Hydrogen near a hard hyperbolic hollow

Let r₁ and r₂ be the distances from z = −3 and z = 3 on the axis. An electron is kept to r₁ − r₂ > 4.8, with ψ = 0 on the boundary and H = −½∇² − 1/r₂, in atomic units. Enclose E, the lowest level with L_z = 0, in the 3D continuum.

Bounds are rounded outwards (lower ones down, upper ones up), as are the least and greatest ratios before they are added. Gaps come from the printed numbers.

Removing the wall gives E ≥ −1/2.

With ξ, η = (r₁ ± r₂)/6 and ψ = f(ξ)g(η), 2r₁r₂(H − ε)ψ/ψ = α(ξ) + β(η), where
  αf = (1 − ξ²)f″ − 2ξf′ − (18εξ² + 6ξ)f,
  βg = (η² − 1)g″ + 2ηg′ + (18εη² − 6η)g.
For positive f and g that vanish at the wall, min α + min β ≥ 0 proves E ≥ ε, and max α + max β ≤ 0 proves E ≤ ε, since (H − ε)ψ/ψ then has one sign (Barta). Write ε = −p²/18. Put t = (ξ − 1)/(ξ + 1) in f and η = 1 − 0.2t in g, with derivatives in t from now on. The form f = e^(−pξ)(ξ + 1)^σ u(t), with σ = 3/p − 1, keeps α bounded. When a quotient's numerator and denominator are expanded in t^j(1 − t)^(n − j), it is a weighted mean of the ratios of their coefficients.

At p = 0.959:
  919681αu = −(919681t − 1839362t² + 919681t³)u″ − (919681 − 1452620.316t − 2994957t²)u′ − (4865643.700239 + 4165681t)u,
  u = 4 + 7t + t²,
  α = (−25900341.800956 − 44232611.689673t − 6476747.068239t² − 15129t³)/[919681(4 + 7t + t²)],
  with ratios −25900341.800956/3678724 ≈ −7.0406, −121933637.092541/17473939 ≈ −6.9780, −172642995.850453/24831387 ≈ −6.9526, −76624829.558868/11036172 ≈ −6.9431.
  βg = −(10t − t²)g″ − (10 − 2t)g′ − (6.919681 − 1.5678724t + 0.03678724t²)g, and a finite β needs g″(1) = −(8/9)g′(1),
  g = (1 − t)(219 − 87t + 13t² − t³) = 219 − 306t + 100t² − 14t³ + t⁴,
  β = (1544.589861 − 606.6236974t + 73.58284264t² + 10.50251208t³ − 2.04610652t⁴ + 0.03678724t⁵)/(219 − 87t + 13t² − t³),
  with ratios 1544.589861/219 ≈ 7.0529, 7116.3256076/1008 ≈ 7.0598, 13092.98666304/1855 ≈ 7.0582, 12037.4074656/1706 ≈ 7.0559, 5536.16196096/784 ≈ 7.0614, 1020.04219904/144 ≈ 7.0836.
Since −7.041 + 7.052 > 0, E ≥ −0.05110.

At p = 0.948:
  6241αu = −(6241t − 12482t² + 6241t³)u″ − (6241 − 9129.872t − 20777t²)u′ − (33513.252336 + 29241t)u,
  u = 4 + 7t + t²,
  α = (−177740.009344 − 312611.662352t − 49537.508336t² − 169t³)/[6241(4 + 7t + t²)],
  with ratios −177740.009344/24964 ≈ −7.1199, −845831.690384/118579 ≈ −7.1331, −1207980.861072/168507 ≈ −7.1687, −540058.180032/74892 ≈ −7.2112.
  βg = −(10t − t²)g″ − (10 − 2t)g′ − (6.898704 − 1.5594816t + 0.03594816t²)g,
  g = (1 − t)(192 − 77t + 12t² − t³) = 192 − 269t + 89t² − 13t³ + t⁴,
  β = (1365.448832 − 577.3793248t + 86.23342208t² + 8.38049152t³ − 1.99085952t⁴ + 0.03594816t⁵)/(192 − 77t + 12t² − t³),
  with ratios 1365.448832/192 ≈ 7.1117, 6249.8648352/883 ≈ 7.0780, 11431.20444288/1624 ≈ 7.0389, 10457.29312896/1493 ≈ 7.0042, 4791.19725056/686 ≈ 6.9843, 880.72850944/126 ≈ 6.9899.
Since −7.119 + 7.112 < 0, E ≤ −0.04992.

Polynomials fitted to flatten α and β do better, and are checked exactly. Numerical solutions guide the fits and each ε. The ranges are taken at ε ≈ E, and gaps are relative to the free level's binding 1/2.
degree | range of α | range of β | lower | upper | relative gap | seconds
2 | 2.0e-4 | 4.7 | −0.059 | −0.026 | 0.066 | 0.1
3 | 2.4e-6 | 0.19 | −0.0513 | −0.0498 | 0.0030 | 0.08
4 | 7.4e-8 | 0.0058 | −0.050522 | −0.050478 | 8.8e-5 | 0.07
6 | 3.6e-10 | 1.2e-6 | −0.0504965229 | −0.0504965142 | 1.7e-8 | 0.1
α and β approach the separation constants −7.066 and 7.066 (uncertified).

Scaling the wall and both foci together:
nucleus's z | lower | upper
2.1 | −0.03909 | −0.03908
2.7 | −0.04559 | −0.04558
3 | −0.05050 | −0.05049
4.2 | −0.10501 | −0.10500